The transverse-field Ising model on a Möbius ladder with 4 rungs, at Γ = 0.5

With Pauli matrices on 8 sites, H = C − Γ Σ Xᵢ and C = Σ J ZᵢZⱼ over 12 bonds:
J = 1 on 1–2, 1–5, 1–8, 2–3, 2–6, 3–4, 3–7, 4–5, 4–8, 5–6, 6–7, 7–8
Bound the lowest energy E₀.

Bounds are rounded outwards (lower ones down, upper ones up), and the values g(b) are rounded down before they are summed. Errors come from the printed bounds.

C is least, −8, in 8 configurations, such as {1,3,4,6} down, which frustrates 3–4, 7–8. So −8 − 8×0.5 = −12 ≤ E₀ ≤ −8. Give each site half of its bonds' energy, of size at most ½Σ|J|. Xᵢ anticommutes with that, so E₀ ≥ −8×√(0.5² + 1.5²) ≥ −12.650. That ignores frustration. Sharing out only 0.3C, and bounding the rest by C's minimum, E₀ ≥ −0.7×8 − 8×√(0.5² + 0.45²) ≥ −10.982.

No off-diagonal element is positive, so E₀ ≥ min Hψ/ψ over configurations, for any ψ > 0 (Barta). Take ψ = r^(C/2) with r = 0.571. If flipping site i raises C by 2bᵢ, then Hψ/ψ = Σ g(bᵢ) with g(b) = −b/2 − 0.5×0.571ᵇ, which is at least −1.594 at b = 3, −0.786 at 1, −0.376 at −1, −1.186 at −3. The worst configuration at each value of C:
C | configurations | down spins of the worst | Hψ/ψ
−8 | 8 | {1,3,4,6} | 4g(3) + 4g(1) ≥ −9.52
−6 | 16 | {1,3,6} | 4g(3) + 2g(1) + 2g(−1) ≥ −8.7
−4 | 18 | {1,2,4,6} | 2g(3) + 4g(1) + 2g(−1) ≥ −7.084
−2 | 48 | {1,2,4} | g(3) + 5g(1) + g(−1) + g(−3) ≥ −7.086
0 | 72 | {1,4} | 2g(3) + 2g(1) + 2g(−1) + 2g(−3) ≥ −7.884
2 | 48 | {1,2,5} | 3g(1) + 4g(−1) + g(−3) ≥ −5.048
4 | 28 | {1,2} | 2g(1) + 4g(−1) + 2g(−3) ≥ −5.448
6 | 16 | {1} | g(3) + 3g(−1) + 4g(−3) ≥ −7.466
12 | 2 | {} | 8g(−3) ≥ −9.488
So Barta's bound is E₀ ≥ −9.52.

The eigenvector certifies −8.98659 ≤ E₀ ≤ −8.98658. It has mean X ≈ 0.44, and weight ≈ 0.72 on the 8 minima of C. Optimized Barta and Rayleigh bounds, with sizes counted after symmetry, and errors from that upper end relative to the 0.98658 that it gains below −8:
  log ψ ∝ C (1 parameter): −9.514 (53%) and −8.913 (7.5%)
  a weight per bond (2 parameters): −9.206 (22%) and −8.948 (3.9%)
  + ZᵢZⱼ at distance 2 (4 parameters): −9.004 (1.8%) and −8.9803 (0.64%)
  + any function of each bᵢ (5 parameters): −8.9961 (0.96%) and −8.9838 (0.28%)
Minimizing ⟨H⟩ subject only to ⟨O†O⟩ ≥ 0 needs no enumeration. It gives −10.227 (126%; 13 moments) with O spanned by 1 and single Paulis, −10.227 (126%; 23 moments) with bond ZZ too and −10.089 (112%; 109 moments, 0.1 s) with all bond strings.

The two simple lower bounds at other fields, each retuned, with wC shared out among the sites and the rest bounded by C's minimum:
Γ | w | anticommutation ≥ | r | Barta ≥ | E₀ ≤
0.25 | 0.15 | −9.50 | 0.46 | −8.56 | −8.27
1 | 0.6 | −13.97 | 0.693 | −12.11 | −11.21
3 | 1 | −26.84 | 0.859 | −25.92 | −25.04
10 | 1 | −80.90 | 0.9523 | −80.64 | −80.30